Delsarte–Yudin and Cohn–Woo three-point bounds for 72 particles on the sphere S⁶ with the image-screened repulsion 1/r − 1/√(r² + 0.36)

N = 72 classical particles lie on the unit sphere in ℝ⁷, and r is the chord between two. The energy E sums 1/r − 1/√(r² + 0.36) over all 2556 pairs, and E₀ is its minimum.

Bounds are rounded outwards (lower ones down, upper ones up). The percentages that pairs and triples leave or close come from the printed bounds, and shares of the slack are rounded so that they add up.

Write 1/r − 1/√(r² + 0.36) as f(t), with t = x·y = 1 − r²/2. The zonal polynomials of S⁶ are P₁ = t, P₂ = (7t² − 1)/6, P₃ = (3t³ − t)/2, P₄ = (33t⁴ − 18t² + 1)/16, P₅ = (143t⁵ − 110t³ + 15t)/48, P₆ = (143t⁶ − 143t⁴ + 33t² − 1)/32, … By the addition theorem, each structure factor S_k = 1 + (1/36) Σ_pairs P_k(t) is a sum of squares. For h = Σ c_k P_k,
E = 2592 c₀ − 36 h(1) + Σ_pairs (f − h) + 36 Σ_(k≥1) c_k S_k,
so E₀ ≥ 2592 c₀ − 36 h(1) if h ≤ f and c₁, c₂, … ≥ 0.

Where should h touch f? The uniform moments are ⟨t^j⟩ = 0, 1/7, 0, 1/21, 0, 5/231, … If S₁ to S_m vanished, a particle's 71 partners would have Σ t^j = 72⟨t^j⟩ − 1 = −1, 65/7, −1, 17/7, −1, 43/77, … up to j = m. Rule m, the Gauss or Radau quadrature for these sums, puts w partners at each root t of a polynomial. As f's derivatives are nonnegative, its Hermite interpolant there is an h ≤ f. Each has c_k ≥ 0, and proves E₀ ≥ 36 Σ w f. The last column is the rule's own 1 + Σ w P_(m+1)(t), which no real configuration can make negative. All entries are calculated from the unrounded t and w.
m | polynomial | t (w) | f(t) | lower bound | S_(m+1)
1 | 71t + 1 | −0.014 (71) | 0.05509 | 140.7 | −11
2 | (t + 1)(245t − 29) | −1 (8.41), 0.118 (62.59) | 0.02109, 0.06681 | 156.9 | −11
3 | 224t² + 21t − 29 | −0.410 (32.29), 0.316 (38.71) | 0.03473, 0.09425 | 171.71 | −2.3
4 | (t + 1)(261t² − 16t − 29) | −1 (1.53), −0.304 (37.11), 0.365 (32.35) | 0.02109, 0.03876, 0.1042 | 174.29 | −1.3
5 | 111t³ + 63t² − 23t − 7 | −0.733 (5.84), −0.222 (36.04), 0.387 (29.12) | 0.02590, 0.04247, 0.1092 | 175.018 | 2.0
At m = 6, the rule has a root outside (−1, 1). Rule 5 has S₇ = 2.6, S₈ = −0.0023, S₉ = 0.15, S₁₀ = 1.5, S₁₁ = 1.2. Imposing S_k ≥ 0 up to k = 20 gives 175.018.

For an explicit h of degree 5, round the nodes to −0.7, −0.7, −0.2, −0.2, 0.4, 0.4 (doubled where h is tangent). Calculated unrounded and shown to 6 decimals, f's divided differences are
order 0: 0.026616, 0.026616, 0.043568, 0.043568, 0.11223, 0.11223
order 1: 0.022351, 0.033905, 0.050867, 0.114437, 0.247495
order 2: 0.023109, 0.033924, 0.10595, 0.221763
order 3: 0.021631, 0.065478, 0.19302
order 4: 0.039861, 0.115947
order 5: 0.069169
h = 0.026616 + 0.022351(t + 0.7) + 0.023109(t + 0.7)² + 0.021631(t + 0.7)²(t + 0.2) + 0.039861(t + 0.7)²(t + 0.2)² + 0.069169(t + 0.7)²(t + 0.2)²(t − 0.4)
= 0.055943 + 0.075787t + 0.08844t² + 0.118974t³ + 0.136698t⁴ + 0.069169t⁵
= 0.075087 + 0.125925 P₁ + 0.139716 P₂ + 0.114787 P₃ + 0.066278 P₄ + 0.023218 P₅.
Here f − h = (t + 0.7)²(t + 0.2)²(t − 0.4)² f⁽⁶⁾(ξ)/720 ≥ 0, h(1) = 0.545011 and E₀ ≥ 175.00.

Could real particles follow rule 5? Call its shells A, B, C. The polynomials ℓ_a = Σ ℓ_ak P_k that are 1 on shell a and 0 on the others are 0.0993 − 0.2889 P₁ + 1.4979 P₂, 0.4531 − 1.1096 P₁ − 2.7531 P₂, 0.4476 + 1.3985 P₁ + 1.2552 P₂. Sums of their products would be uniform averages, so a pair in shell c, at t, would carry 72 Σ ℓ_ak ℓ_bk P_k(t)/n_k − ℓ_a(1)δ_bc − ℓ_b(1)δ_ac triangles with the other sides a and b, where n_k = 1, 7, 27 counts harmonics. The table uses the unrounded t and ℓ, and takes each triangle on one of its sides.
ab on c | Gram determinant | count
AA on A | −1.399 | 0.216
AB on A | −0.362 | −0.826
AC on A | 0.192 | 5.45
BB on A | 0.292 | 14.8
BC on A | 0.39 | 22.062
CC on A | −0.057 | 1.613
BB on B | 0.83 | 16.585
BC on B | 0.789 | 16.052
CC on B | 0.584 | 9.497
CC on C | 0.666 | 16.05
The count is negative for AB on A. The count is positive, although a negative determinant forbids the triangle, for AA on A and CC on A.

For three distinct particles x, y, z let u = x·y, v = x·z, p = y·z − uv and q = (1 − u²)(1 − v²). The zonal polynomials of the azimuths about x become Q₀ = 1, Q₁ = p, Q₂ = (6p² − q)/5, Q₃ = (8p³ − 3pq)/5, Q₄ = (80p⁴ − 48p²q + 3q²)/35, Q₅ = (24p⁵ − 20p³q + 3pq²)/7, … Averaged over triples, M_k[i, j] = 70⟨u^i v^j Q_k⟩ + ⟨u^(i+j) (1 − u²)^k⟩ is positive semidefinite, by the same addition theorem, and the Gram determinant requires q ≥ p². A semidefinite program adds this up to total degree D, and interval arithmetic verifies its bound.
D | moments | nearest shells t (w) with w > 0.06, uncertified | lower bound | seconds
10 | 66 | −1 (0.2), −0.75 (3.9), −0.52 (4.3), −0.2 (33.8), 0.39 (28.8) | 175.096 | 0.9
12 | 101 | −0.87 (1.6), −0.56 (7.8), −0.2 (32), 0.15 (2), 0.39 (27.5) | 175.170 | 4.9
14 | 146 | …, −0.56 (5.8), −0.37 (9.5), −0.15 (25.6), 0.3 (4.1), 0.4 (24.3) | 175.209 | 12
16 | 203 | …, −0.43 (8.2), −0.21 (20.8), −0.06 (9.5), 0.38 (22.3), 0.44 (5.3) | 175.268 | 32

The best of 1000 numerical descents has, numerically, the same distances around every particle. Its pairs lie at t = −1 (×36), −3/7 (×756), −1/7 (×504), 1/7 (×504), 3/7 (×756), where f = 0.02109, 0.03408, 0.04665, 0.06943, 0.1197. Its verified energy gives 175.268 ≤ E₀ ≤ 175.518. Random positions average 203.69, so the correlation energy (the amount that the upper bound saves) is 28.17. Pairs alone leave 1.8% of the correlation energy. Triples close 15.6% of that at D = 10, 30.4% at D = 12, 38.2% at D = 14 and 50.0% at D = 16, leaving 0.89%.

At D = 12 the gain over pairs (uncertified) falls to 77% without M₀, 39% without M₁, 50% without M₂ and 75% without M₃. It stays above 95% without any one of q ≥ p², M₄ and M₅. These tests don't cover the other constraints. At D = 16, S₁ to S₉ are 0, 0.00058, 0, 0.0014, 0.11, 2.2, 1.8, 0.69, 0.26 in the relaxed optimum (where 0 means under 10⁻⁴) and 0, 0, 0, 0, 0, 3.1, 0, 1.9, 0 in the trial. On the trial, the certificate's slack comes from penalized triangles (52%), M₄ (29%), M₃ (8%), M₅ (7%) and smaller terms (4%). No pair's slack can exceed the gap, so interval bounds on it show that a ground state has every r ≥ 0.32.